Sums of squares for the gap of a qutrit chain with a matrix-product ground state

On an infinite chain with the states |0⟩, |1⟩, |2⟩, Ω has amplitudes ⋯A(s₁)A(s₂)⋯, where
A(0) = [[1,−2], [−1,1]]
A(1) = [[2,2], [2,1]]
A(2) = [[2,−1], [−2,−2]]
In H = Σhᵢ, each h projects 2 adjacent sites on the kernel of their density matrix in Ω. Bound the bulk gap Δ.

All bounds are rounded outwards (lower ones down, upper ones up). The percentage width comes from the printed bounds, as does the percentage after “at least”, which is rounded down.

The entries of A(s₁)A(s₂) give the 2-site states that occur in Ω:
(1,1): 3|00⟩ − 2|01⟩ + 6|02⟩ + 8|11⟩ + 3|20⟩ + 2|21⟩ + 6|22⟩
(1,2): −4|00⟩ + 3|02⟩ − 2|10⟩ + 6|11⟩ − 6|12⟩ − 5|20⟩ + 3|21⟩
(2,1): −2|00⟩ − 4|02⟩ + |10⟩ + 6|11⟩ + 2|12⟩ − 8|21⟩
(2,2): 3|00⟩ − |01⟩ − |02⟩ − 3|10⟩ + 5|11⟩ − 4|12⟩ + 2|20⟩ − 6|21⟩ + 6|22⟩
They span 4 of 9 dimensions. Products of length 2 span all 2×2 matrices and 3 sites have exactly 4 zero-energy states. So on any longer stretch those differ only by their end indices, and Ω is the infinite chain's only one. The range of h is the orthogonal complement, spanned by these vectors:
|00⟩ + 2|01⟩ + 4|02⟩ + 2|10⟩ − |11⟩ − |12⟩ − |20⟩ − 3|21⟩ − |22⟩
2|00⟩ + 4|01⟩ − 2|02⟩ − 4|10⟩ + 2|11⟩ + 2|12⟩ + 2|21⟩ − |22⟩
3|00⟩ − |02⟩ + 6|10⟩ − 2|12⟩ − 3|20⟩ + |22⟩
2|00⟩ − 5|01⟩ − 4|10⟩ + |11⟩ + |12⟩ − 4|22⟩
4|00⟩ + 2|01⟩ + 2|10⟩ + 2|11⟩ − 3|12⟩ + 2|20⟩ − 5|22⟩

The transfer map E(X) = ΣA(s)XA(s)ᵀ is [[9,0,0,9], [−1,−1,8,2], [−1,8,−1,2], [9,5,5,6]] on X₁₁,X₁₂,X₂₁,X₂₂. From (x + 9)(x − 17)(x² − 5x − 27) = 0 its top eigenvalue is λ = 17, with left eigenvector L = [[2,1], [1,2]] and right R = [[90,7], [7,80]]. The next in modulus is −9, so the correlation length is 1.57.

One site has density matrix [[618,−515,565], [−515,3532,−1152], [565,−1152,1868]]/6018. A single mode Σₓe^(ikx)(Oₓ − ⟨O⟩)Ω is orthogonal to Ω, so Δ is at most its energy f/S, where f and S are the Fourier sums over all x of ⟨O₀†HOₓ⟩ and of the connected Cₓ = ⟨O₀†Oₓ⟩. Cₓ and S come from unrounded values:
O | ⟨O⟩ | C₀, C₁, C₂ | f | k | S | Δ ≤
|0⟩⟨0| | 0.103 | 0.0921, 0.0195, 0.00798 | 0.1095 + 0.01505 cos k | 0 | 0.1632 | 0.764
|0⟩⟨1| | −0.0856 | 0.580, −0.00201, 0.000393 | 0.926 − 0.0249 cos k | 0 | 0.576 | 1.57
|0⟩⟨2| | 0.0939 | 0.302, −0.00767, 0.0109 | 0.413 − 0.0257 cos k | π | 0.353 | 1.25
|1⟩⟨0| | −0.0856 | 0.0954, −0.00201, 0.000393 | 0.09237 − 0.004022 cos k | π | 0.1011 | 0.954
|1⟩⟨1| | 0.587 | 0.242, 0.0900, 0.0118 | 0.16217 + 0.088890 cos k | 0 | 0.48846 | 0.514
|1⟩⟨2| | −0.191 | 0.274, −0.0289, 0.0708 | 0.180 − 0.00973 cos k | π | 0.574 | 0.331
|2⟩⟨0| | 0.0939 | 0.0939, −0.00767, 0.0109 | 0.1030 − 0.01673 cos k | π | 0.1448 | 0.827
|2⟩⟨1| | −0.191 | 0.550, −0.0289, 0.0708 | 0.3573 + 0.03464 cos k | π | 0.8508 | 0.380
|2⟩⟨2| | 0.310 | 0.214, 0.0282, −0.00166 | 0.242 + 0.0448 cos k | 0 | 0.274 | 1.05
Optimizing a plane wave of one tensor B that replaces the A's on 1, 2, 3, 4, 5 sites (8, 24, 72, 216, 648 parameters, 2 s) gives Δ ≤ 0.0990, 0.0939, 0.0934, 0.0933, 0.0933 at k = π.

Lower bounds. Let εₘ be the least nonzero level of m consecutive terms with open ends. Terms more than 1 apart commute, so their products are ≥ 0, and ‖h‖ ≤ 1. Squaring the block and adding its translates, as Knabe did, then gives Δ ≥ (mεₘ − 1)/(m − 1), which no length below makes positive. More flexibly, a semidefinite program makes Σᵢⱼhᵢhⱼ/(m − |i − j|) − γΣhᵢ/m + Y⊗1 − 1⊗Y ≥ 0 on the block, where Y acts on the excited states of m − 1 terms, within each class of strings that they connect. Over all translates Y cancels and only distant products are missing, so H² ≥ γH and Δ ≥ γ.
m | largest matrix | εₘ ≥ | unknowns in Y | γ | seconds
2 | 27 | 0.1209 | 15 | fails (≈ −0.40) | 0.01
3 | 81 | 0.1213 | 276 | 0.0799 | 0.1
4 | 243 | 0.1084 | 3003 | 0.0911 | 8

What mattered at m = 3. Each version of that inequality is limited by a worst block state (uncertified), whose products at distance 0, 1, … add up to about the best γ, in units of its energy. With Y = 0 it has 4, 51, 45% of its energy on successive terms, whereas Y forces equal shares.
version | products by distance | γ
Y = 0 | 1.000, −1.304, 0.031 | none
no products beyond distance 1 | 1.000, −1.182 | none
full | 1.0000, −0.9627, 0.0427 | 0.0799

So 0.0911 ≤ Δ ≤ 0.0933, a width of 2.4% of the upper bound. The level ε₄ exceeds Δ by at least 16%. A ring of 9 sites has gap 0.117 (uncertified), but these bounds are for the infinite chain.